Exactly solvable pieces for the spin-1/2 Heisenberg model on the kagome lattice with bonds across the hexagons, J = (1, 1/2)

Spins 1/2 sit on the infinite kagome lattice with bonds across the hexagons. Its 2D cell has three sites (A1 to A3), and A2(0,1) is A2 shifted by (0,1) cells. Each cell's nine bonds form two symmetry classes:
class 1, J₁ = 1: A1–A2, A1–A2(0,1), A1–A3, A1–A3(−1,1), A2–A3, A2–A3(−1,0) (making a connected net)
class 2, J₂ = 1/2: A1–A1(1,0), A2–A2(1,−1), A3–A3(0,1) (diameters of the hexagons, making chains)
H = Σ J Sᵢ·Sⱼ counts each bond once, with ħ = 1. Bound the ground-state energy per site, e.

Decimal bounds are rounded outwards (lower ones down, upper ones up). Gaps and percentages come from the printed numbers.

Let cₖ be the mean of ⟨S·S⟩ over class k. The classes have 2 and 1 bonds per site, so e = 2c₁ + (1/2)c₂. An operator inequality on a small piece, averaged over its symmetry copies, constrains c₁ and c₂ in any state. Minimizing e under such constraints gives a lower bound. A piece's sites are numbered as listed, and a sum of spins shares its letter with its quantum number.

Single bonds allow −3/4 ≤ c₁, c₂ ≤ 1/4, so e ≥ −15/8, with the optimum c = (−3/4, −3/4).

Stars.
(a) On the four-arm star {A1, A2, A3, A2(0,1), A3(−1,1)}, K = S₂+S₃+S₄+S₅ and T = S₁+K give S₁·K = (1/2)T(T+1) − (1/2)K(K+1) − 3/8, with minimum −3/2 at (K, T) = (2, 3/2) (next −1 at (1, 1/2), then 0 at (0, 1/2)). Its four bonds of class 1 give 4c₁ ≥ −3/2, which the last optimum's −3 violates.
(b) On the six-arm star {A1, A2, A3, A1(1,0), A1(−1,0), A2(0,1), A3(−1,1)}, K = S₂+…+S₇ and T = S₁+K give S₁·K = (1/2)T(T+1) − (1/2)K(K+1) − 3/8, with minimum −2 at (K, T) = (3, 5/2) (next −3/2 at (2, 3/2), then −1 at (1, 1/2)). Its bonds 1–2, 1–3, 1–6, 1–7 (class 1) and 1–4, 1–5 (class 2) give 4c₁ + 2c₂ ≥ −2, which the last optimum's −9/2 violates.
By (a) and (b), e = (1/4)(4c₁) + (1/4)(4c₁ + 2c₂) ≥ −3/8 − 1/2 = −7/8, now at c = (−3/8, −1/4).

Simplices.
(c) On the triangle {A1, A2, A3}, T = S₁+S₂+S₃ gives S₁·S₂ + S₁·S₃ + S₂·S₃ = (1/2)T(T+1) − 9/8, with minimum −3/4 at T = 1/2 (next 3/4 at 3/2). Its three bonds of class 1 give 3c₁ ≥ −3/4, which the last optimum's −9/8 violates.
By (b) and (c), e = (1/4)(4c₁ + 2c₂) + (1/3)(3c₁) ≥ −1/2 − 1/4 = −3/4, now at c = (−1/4, −1/2).

Complete multipartite pieces.
(d) On the square {A1, A2(1,0), A3, A1(1,0)} (opposite corners first), K = S₁+S₂, L = S₃+S₄ and T = K+L give K·L = (1/2)T(T+1) − (1/2)L(L+1) − (1/2)K(K+1), with minimum −2 at (K, L, T) = (1, 1, 0) (next −1 at (1, 1, 1)). Its bonds 1–3, 2–3, 2–4 (class 1) and 1–4 (class 2) give 3c₁ + c₂ ≥ −2, which the last optimum's −5/4 satisfies.
They gain nothing, as c = (−1/4, −1/2) still satisfies all 3 inequalities kept for these pieces. The others are 2c₁ + 2c₂ ≥ −2, from equal weights on the square {A1, A2(1,0), A1(1,0), A2(0,1)} (opposite corners first); and 4c₁ + 2c₂ ≥ −5/2, from equal weights on the complete bipartite graph of 2 + 3 sites {A1, A2(1,0), A3, A1(1,0), A2(0,1)}.

Pieces with weighted inner bonds.
(e) On the 7-site piece {A1, A1(1,0), A1(−1,0), A2, A3, A2(0,1), A3(−1,1)}, K = S₄+S₅, L = S₆+S₇, M = S₂+S₃+K+L and T = S₁+M give 2S₁·M + S₆·S₇ + S₄·S₅ = T(T+1) − M(M+1) + (1/2)L(L+1) + (1/2)K(K+1) − 9/4, with minimum −7/2 at (K, L, M, T) = (0, 0, 1, 1/2), (0, 1, 2, 3/2) and (1, 1, 3, 5/2) (next −5/2 at (0, 1, 1, 1/2) and (1, 1, 2, 3/2)), up to swapping like groups of sites. Its bonds 1–4, 1–5, 1–6, 1–7, 4–5, 6–7 (class 1) and 1–2, 1–3 (class 2), counted with their weights, give 10c₁ + 4c₂ ≥ −7/2, which the last optimum's −9/2 violates.
By (c) and (e), e = (1/4)(3c₁) + (1/8)(10c₁ + 4c₂) ≥ −3/16 − 7/16 = −5/8, now at c = (−1/4, −1/4).

Trial states give upper bounds.
Point the spins in a plane, with A1 at 0°, A2 at 120°, A3 at 240°, and turn them by 240° and 120° per cell along the two axes. Then c₁ = (1/4)cos 120° and c₂ = (1/4)cos 120°, so e ≤ −5/16 = −0.3125.
Put A3 down and A1 and A2 up, reversing with each step along the second axis. Then 4 of 6 and 2 of 3 bonds are antiparallel, so c = (−1/12, −1/12) and e ≤ −5/24 < −0.2083.
On each antiparallel bond of class 1, with i up and j down, now apply exp(−2iθ SˣᵢSʸⱼ), and write s = sin θ, u = cos θ. These gates commute, and a partner of spin S shortens a site's mean spin by u^(2S). Summing 2S over a site's partners gives m = 2 (A1) and 3 (A2, A3). With g = uᵐ⁻¹, a gated bond's ⟨S·S⟩ is multiplied by gᵢgⱼ + s(gᵢ + gⱼ), and any other's by u^(2S) for each partner that its ends don't share:
  c₁ = −(1/12)u⁴ − (1/12)su − (1/4)su²
  c₂ = (1/12)u⁴ − (1/6)u⁶
At s = 0.44, c ≈ (−0.1758, −0.0332) and e ≤ −0.3682.
Or isolate the bonds {A1, A2(0,1)}, {A2, A3} and {A1(0,1), A3(0,1)}, repeated by (1,0) and (1,−2). Rotation-averaged ground states make all other bonds vanish. So e ≤ (−3 × 3/4)/6 = −3/8 = −0.375.

Each row keeps the pieces above it, except in the last column. Gaps run from the exact fractions above to the −3/8 of the product of pieces, relative to its magnitude.
pieces added | inequalities kept for these pieces (the strongest for each left side) | e ≥ | gap | e ≥ from these and single bonds
single bonds | 4 | −1.8750 | 400% | −1.8750
stars | 6 | −0.8750 | 133% | −0.8750
simplices | 1 | −0.7500 | 100% | −0.8750
complete multipartite pieces | 3 | −0.7500 | 100% | −1.3750
pieces with weighted inner bonds | 8 | −0.6250 | 67% | −0.6250
The last column also rests on:
  6c₁ ≥ −3/2, from weights 1 (1–2, 1–3, 1–4, 1–5, 2–3, 4–5) on the bow tie {A1, A2, A3, A2(0,1), A3(−1,1)}
  for simplices, e = (1/2)c₂ + (2/3)(3c₁) ≥ −3/8 − 1/2 = −7/8
  for complete multipartite pieces, e = (1/2)c₁ + (1/2)(3c₁ + c₂) ≥ −3/8 − 1 = −11/8
  for pieces with weighted inner bonds, e = (1/8)(6c₁) + (1/8)(10c₁ + 4c₂) ≥ −3/16 − 7/16 = −5/8
Of the inequalities kept in all rows together, ten aren't printed above, as no bound in the table needs them.

So −0.6250 ≤ e ≤ −0.3750. The product of pieces, with c = (−3/16, 0), leaves slack 3/16 in (c) and 13/8 in (e). Multiplied by 1/4 and 1/8, that is 19% and 81% of the gap of 1/4. With e ≤ −3/8, single bonds and the lettered inequalities force −0.250 ≤ c₁ ≤ 0.000.

Varying J₂ alone also uses:
  2c₂ ≥ −1, from equal weights on the two-arm star {A1, A1(1,0), A1(−1,0)}
The bound is then a broken line:
J₂ | optimal c | e ≥
0 to 4/5 | (−1/4, −1/4) | −1/2 − (1/4)J₂
4/5 to 2 | (−3/20, −1/2) | −3/10 − (1/2)J₂